Young-diagram inequalities for the SU(4) chain of linear tetramers

For each n ∈ ℤ, the sites aₙ, bₙ, cₙ and dₙ have four states (colours), P swaps two sites, and

H = Σₙ [4 [P(aₙ, bₙ) + P(cₙ, dₙ)] + P(bₙ, cₙ) + 2 P(dₙ, aₙ₊₁)].

Bound the ground-state energy per cell, e, in exact rationals.

Bounds and percentage ranges are rounded outwards (lower ends down, upper ends up), but values after ≈ are rounded to the nearest. The gap and percentages come from the printed bounds.

Averaged over n, let x = ⟨P(aₙ, bₙ) + P(cₙ, dₙ)⟩/2, y = ⟨P(bₙ, cₙ)⟩ and z = ⟨P(dₙ, aₙ₊₁)⟩, so that e = 8x + y + 2z. A block here is two groups of sites, with one coupling inside each and one between them. The sum P(A) of all swaps in a group equals Σ(column − row) over the boxes of its Young diagram, which has at most four rows and is written by row lengths. The swaps across are P(A; B) = P(A ∪ B) − P(A) − P(B), and α⊗β → γ gives the diagrams of A, B and A ∪ B. A block's lowest level, averaged over its images under the lattice's symmetries, is a linear inequality on the means, and a linear program combines these.

Single bonds give x ≥ −1, y ≥ −1 and z ≥ −1, so e ≥ −8 − 1 − 2 = −11. Such blocks of three, four, five or six gain nothing in x, y and z alone.

Bring in the uncoupled p = ⟨P(aₙ, cₙ) + P(bₙ, dₙ)⟩/2 and q = ⟨P(cₙ, aₙ₊₁) + P(dₙ, bₙ₊₁)⟩/2, which must cancel in the end:
- 2P(a₁, c₁; b₁) − P(a₁, c₁) is least for [11]⊗[1] → [111], at 2(−3 + 1) − (−1) = −3, tied with [2]⊗[1] → [21], so 2x + 2y − p ≥ −3.
- P(b₁, c₁, a₂, b₂; d₁) is least for [211]⊗[1] → [2111], at −5 + 2 = −3, so x + z + p + q ≥ −3.
- 2P(c₁, a₂; d₁) − P(c₁, a₂) is least for [11]⊗[1] → [111], at 2(−3 + 1) − (−1) = −3, tied with [2]⊗[1] → [21], so 2x + 2z − q ≥ −3.
Then e = (11/2)x + (1/2)(2x + 2y − p) + (1/2)(x + z + p + q) + (1/2)(2x + 2z − q) + (1/2)z ≥ −11/2 − 3/2 − 3/2 − 3/2 − 1/2 = −21/2 = −10.5. An optimal point is x = −1, y = −1/2, z = −1, p = 0, q = −1.

Bring in the uncoupled r = ⟨P(cₙ, bₙ₊₁)⟩, which must cancel in the end:
- P(a₁, b₁, d₁, a₂, b₂; c₁) is least for [221]⊗[1] → [2211], at −5 + 2 = −3, tied with [311]⊗[1] → [3111], so x + y + p + q + r ≥ −3.
- 2P(c₁, b₂; d₁) − P(c₁, b₂) is least for [11]⊗[1] → [111], at 2(−3 + 1) − (−1) = −3, tied with [2]⊗[1] → [21], so 2x + 2q − r ≥ −3.
Then e = (13/3)x + (1/3)(2x + 2y − p) + (1/3)(x + y + p + q + r) + (2x + 2z − q) + (1/3)(2x + 2q − r) ≥ −13/3 − 1 − 1 − 3 − 1 = −31/3 ≈ −10.3333. An optimal point is x = −1, y = −1/2, z = −11/12, p = 0, q = −5/6, r = −2/3.

All two-group blocks of up to six among seven consecutive sites (ordered a₁, b₁, c₁, d₁, a₂, …), with 15 unknowns, stay at −31/3. The uncoupled p, q and r were picked with hindsight, by trying subsets of the means in this program's certificate.

From above, take products of antisymmetrized blocks. A swap is −1 inside one, and between blocks its mean is the chance of equal colours. Periods of 1, 2 and 3 cells were searched.
- Single sites, repeated every cell: give colour 1 to a₁, c₁ and colour 2 to b₁, d₁. Then x = 0, y = 0 and z = 0, so e ≤ 0.
- Pairs, repeated every cell: antisymmetrize a₁b₁ in colours {1, 2} and c₁d₁ in colours {3, 4}. Then x = −1, y = 0 and z = 0, so e ≤ −8.
- Up to four sites, repeated every cell: antisymmetrize c₁d₁a₂b₂ in a singlet. Then x = −1, y = 1/4 and z = −1, so e ≤ −39/4 = −9.75.

Numerically, weighted clusters of 8 sites certify e ≥ −10.004 (0.8 s for the best cluster tried), and a matrix-product state of bond dimension 32 certifies e ≤ −9.899 (5 s). The gap between the rational bounds −31/3 and −39/4 is 0.583, about 4.6% of the best upper bound's depth below the infinite-temperature energy of 2.75. By the numerical bounds, the rational lower bound's own error is 56 to 75% of that gap.

The matrix-product state has x = −0.985, y = −0.067, z = −0.976, p = 0.163, q = −0.930 and r = −0.875 (uncertified). Its excess over −31/3 is the sum of each inequality's slack times its multiplier:

inequality | slack | multiplier | product
x ≥ −1 | 0.015 | 13/3 | 0.065
2x + 2y − p ≥ −3 | 0.733 | 1/3 | 0.244
x + y + p + q + r ≥ −3 | 0.306 | 1/3 | 0.102
2x + 2z − q ≥ −3 | 0.008 | 1 | 0.008
2x + 2q − r ≥ −3 | 0.045 | 1/3 | 0.015

These products, from the rounded means, add up to 0.434.